One electron in HeH₄⁵⁺, with neighbouring nuclei 0.8 bohr apart

Nuclei of charges 2, 1, 1, 1 and 1 are fixed at the apex and then round the base of a square pyramid with all edges 0.8 bohr. In atomic units and in the continuum, an electron has h = −∇²/2 − Σ Zₖ/rₖ. Bound its lowest level E.

Final and intermediate bounds are rounded outwards (lower ones down, upper ones up), with their coefficients and those of P rounded in the safe direction and distances between nuclei down. Gaps come from the printed bounds.

1. The united atom. With kinetic shares 1/3, 1/6, 1/6, 1/6, 1/6, h is an average of atoms of charge 6, so E ≥ −6²/2 = −18.

2. One function on each nucleus. With K = (κ² − ∇²)/2, each 1/rₖ is K/κ on e^(−κrₖ) and at most K/(2κ) on its K-orthogonal complement (Coulomb Sturmians). In K's inner product their normalized overlap is S = (1 + κd)e^(−κd) at distance d. So h's nth level is at least −κ²/2 if Σ Zₖ + λₙ ≤ 2κ, where λₙ is the nth largest eigenvalue of SₖₗZₗ.
At κ = 4.12, S is at most 0.1591 (d = 0.8) and 0.0536 (d = 0.8√2), and λ₁ is at most the largest row sum with the weights 1, 0.37, 0.37, 0.37, 0.37:
nucleus 1: 2 + 1.48·0.1591 ≤ 2.236
nuclei 2, 3, 4 and 5: 1 + (2.74·0.1591 + 0.37·0.0536)/0.37 ≤ 2.232
As 6 + 2.236 ≤ 2·4.12, E ≥ −4.12²/2 ≥ −8.488.

3. Sharing between pairs of nuclei. Take a charge 1/2 from each end of 1–2, 1–3, 1–4, 1–5 and a charge 1/2 from each end of 2–4, 3–5, and share the kinetic energy in proportion to charge. That makes h an average of diatomics h′ with charges 3 and 3. Rounding a length down only lowers the lowest level of h′ (Lieb and Simon). Let R be a diatomic's length, and r₁ and r₂ the distances to its ends. Put ξ = (r₁ + r₂)/R, η = (r₂ − r₁)/R, x = η² and ψ = (ξ + c)^σ·e^(−pξ)P(x), with σ = 6R/(2p) − 1. Then h′ψ/ψ + 2p²/R² = (GP/P − f)/(2r₁r₂), where y = 1/(ξ + c),
f = σ[2pc + σ + 1 − 2(p(c² − 1) + cσ)y + (σ − 1)(c² − 1)y²] and GP = (1 − x)(p²P − 2P′ − 4xP″) + 4xP′.
By Barta's inequality, P > 0 and GP ≥ P·max f prove that h′ is at least −2p²/R². P comes from the power series, and a polynomial is nonnegative on [0, 1] if its coefficients' running sums are.
R = 0.8, p = 1.72: σ = 4.8/3.44 − 1 ≈ 0.39535, and c = 0.9 gives f ≤ 1.776 − 0.022y + 0.046y² ≤ 1.778 for 0 < y ≤ 1/1.9. P = 1 + 0.59x + 0.1x² has GP − 1.778P = 0.0004 + 0.078036x + 0.372584x² − 0.29584x³, with running sums 0.0004, 0.078436, 0.45102, 0.15518. So h′ ≥ −2·1.72²/0.8² ≥ −9.245.
R = 1.13, p = 2.23: σ = 6.78/4.46 − 1 ≈ 0.52018, and c = 0.9 gives f ≤ 2.879 − 0.046y + 0.048y² ≤ 2.879 for 0 < y ≤ 1/1.9. P = 1 + 1.046x + 0.291x² + 0.041x³ has GP − 2.879P = 0.0019 + 0.0013194x − 0.0023285x² + 0.360736x³ − 0.2038889x⁴, with running sums 0.0019, 0.0032194, 0.0008909, 0.3616269, 0.157738. So h′ ≥ −2·2.23²/1.13² ≥ −7.790.
Hence E ≥ −(2/3)·9.245 − (1/3)·7.790 = −8.76.

4. A trial state. Put (3 + 3s + s²)e^(−s) at the centre of charge, with s = 4.2r. Its kinetic energy is (3/22)·4.2², and its potential is 4.2·v(s), with v = 1/s − (1/s + 148/99 + 98s/99 + 4s²/11 + 2s³/27 + 2s⁴/297)e^(−2s).
Charge 2 at distance 0.8√(2/9): s ≤ 1.5840 and v ≥ 0.42325.
Charge 4 at distance 0.8√(5/9): s ≤ 2.5044 and v ≥ 0.34531.
So E ≤ (3/22)·4.2² − 4.2·(2·0.42325 + 4·0.34531) ≤ −6.951.

Result: −8.488 ≤ E ≤ −6.951. Relative to the trial state's total binding, 6.951, the gaps are 159% (united atom), 22.1% (Sturmians) and 26.0% (pairs of nuclei). A Gaussian basis gives −7.166 (uncertified), 1.322 above the lower bound and 0.215 below the upper. The nuclei repel by 12/0.8 + 2/(0.8√2) ≥ 16.767, so the total is at least 8.279, above the −2 of separated nuclei.

Second case. Nuclei of charges 2, 1, 1, 1 and 1 are fixed at the apex and then round the base of a square pyramid with all edges 1.2 bohr.

1. The united atom. As in the last case.

2. One function on each nucleus.
At κ = 4.02, S is at most 0.0468 (d = 1.2) and 0.0086 (d = 1.2√2), and λ₁ is at most the largest row sum with the weights 1, 0.1, 0.1, 0.1, 0.1:
nucleus 1: 2 + 0.4·0.0468 ≤ 2.019
nuclei 2, 3, 4 and 5: 1 + (2.2·0.0468 + 0.1·0.0086)/0.1 ≤ 2.039
As 6 + 2.039 ≤ 2·4.02, E ≥ −4.02²/2 ≥ −8.081.

3. Sharing between pairs of nuclei. Take a charge 1/2 from each end of 1–2, 1–3, 1–4, 1–5 and a charge 1/2 from each end of 2–4, 3–5, and share the kinetic energy in proportion to charge. That makes h an average of diatomics h′ with charges 3 and 3. Rounding a length down only lowers the lowest level of h′ (Lieb and Simon).
R = 1.2, p = 2.33: σ = 7.2/4.66 − 1 ≈ 0.54506, and c = 0.89 gives f ≤ 3.103 + 0.052y² ≤ 3.118 for 0 < y ≤ 1/1.89. P = 1 + 1.155x + 0.347x² + 0.049x³ has GP − 3.118P = 0.0009 + 0.0061895x + 0.0015028x² + 0.2874058x³ − 0.2660161x⁴, with running sums 0.0009, 0.0070895, 0.0085923, 0.2959981, 0.029982. So h′ ≥ −2·2.33²/1.2² ≥ −7.541.
R = 1.69, p = 3.06: σ = 10.14/6.12 − 1 ≈ 0.65686, and c = 0.9 gives f ≤ 4.707 − 0.012y + 0.043y² ≤ 4.713 for 0 < y ≤ 1/1.9. P = 1 + 2.32x + 1.27x² + 0.32x³ has GP − 4.713P = 0.0106 + 0.105792x − 0.01729x² + 3.03642x³ − 2.996352x⁴, with running sums 0.0106, 0.116392, 0.099102, 3.135522, 0.13917. So h′ ≥ −2·3.06²/1.69² ≥ −6.557.
Hence E ≥ −(2/3)·7.541 − (1/3)·6.557 = −7.213.

4. A ball around each nucleus. For any vector field F, −∇² ≥ div F − F². Take F outward, of size Z(1 − x²) with x = r/a, in disjoint balls of radius a, and zero outside. In a ball that leaves the potential −W, with W ≤ Z²(1 − x²)²/2 + 2Zx/a + Σ Zₖ/(dₖ − ax), summed over the other nuclei at distances dₖ. That sum is convex, so it lies below its chord. The resulting quartic is convex for x ≥ 0.6, and below that x² − x⁴/2 ≥ 0.82x². Outside the balls the attraction is harmonic, so it peaks on a surface, where it's below W. Hence E ≥ −max W.
Nucleus 1, a = 0.6: the chord runs from 4/1.2 ≤ 3.334 to 4/0.6 ≤ 6.667, so
W ≤ 5.334 + 10.000x − 4x² + 2x⁴ ≤ max(5.334 + 0.6·10.000 − 0.36·3.28, 13.334) = 13.334.
Nuclei 2, 3, 4 and 5, a = 0.6: the chord runs from 4/1.2 + 1/1.697 ≤ 3.923 to 4/0.6 + 1/1.097 ≤ 7.579, so
W ≤ 4.423 + 6.990x − x² + x⁴/2 ≤ max(4.423 + 0.6·6.990 − 0.36·0.82, 10.913) = 10.913.
So E ≥ −13.334.

5. A trial state. Put e^(−s) at nucleus 1, with s = 2.1r. Its kinetic energy is (1/2)·2.1², and its potential is 2.1·v(s), with v = 1/s − (1/s + 1)e^(−2s).
Charge 2 at the centre: v = 1.
Charge 4 at distance 1.2: s = 2.52 and v ≥ 0.38778.
So E ≤ (1/2)·2.1² − 2.1·(2 + 4·0.38778) ≤ −5.252.

Result: −7.213 ≤ E ≤ −5.252. Relative to the trial state's total binding, 5.252, the gaps are 243% (united atom), 53.9% (Sturmians), 37.3% (pairs of nuclei) and 154% (balls). A Gaussian basis gives −5.561 (uncertified). The nuclei repel by 12/1.2 + 2/(1.2√2) ≥ 11.178, so the total is at least 3.965, above the −2 of separated nuclei.

Third case. Nuclei of charges 2, 1, 1, 1 and 1 are fixed at the apex and then round the base of a square pyramid with all edges 2 bohr.

1. The united atom. As in the last case.

2. One function on each nucleus.
At κ = 4.01, S is at most 0.0030 (d = 2) and 0.0002 (d = 2√2), and λ₁ is at most the largest row sum with the weights 1, 0.01, 0.01, 0.01, 0.01:
nucleus 1: 2 + 0.04·0.0030 ≤ 2.001
nuclei 2, 3, 4 and 5: 1 + (2.02·0.0030 + 0.01·0.0002)/0.01 ≤ 1.607
As 6 + 2.001 ≤ 2·4.01, E ≥ −4.01²/2 ≥ −8.041.

3. A ball around each nucleus.
Nucleus 1, a = 1: the chord runs from 4/2 = 2 to 4 = 4, so
W ≤ 4 + 6x − 4x² + 2x⁴ ≤ max(4 + 0.6·6 − 0.36·3.28, 8) = 8.
Nuclei 2, 3, 4 and 5, a = 1: the chord runs from 4/2 + 1/2.828 ≤ 2.354 to 4 + 1/1.828 ≤ 4.548, so
W ≤ 2.854 + 4.194x − x² + x⁴/2 ≤ max(2.854 + 0.6·4.194 − 0.36·0.82, 6.548) = 6.548.
So E ≥ −8.

4. A trial state. Put e^(−s) at nucleus 1, with s = 2r. Its kinetic energy is (1/2)·2², and its potential is 2·v(s), with v = 1/s − (1/s + 1)e^(−2s).
Charge 2 at the centre: v = 1.
Charge 4 at distance 2: s = 4 and v ≥ 0.24958.
So E ≤ (1/2)·2² − 2·(2 + 4·0.24958) ≤ −3.996.

Result: −8 ≤ E ≤ −3.996. Relative to the trial state's total binding, 3.996, the gaps are 350% (united atom), 101% (Sturmians) and 100% (balls). The nuclei repel by 12/2 + 2/(2√2) ≥ 6.707, so the total is at least −1.293, above the −2 of separated nuclei.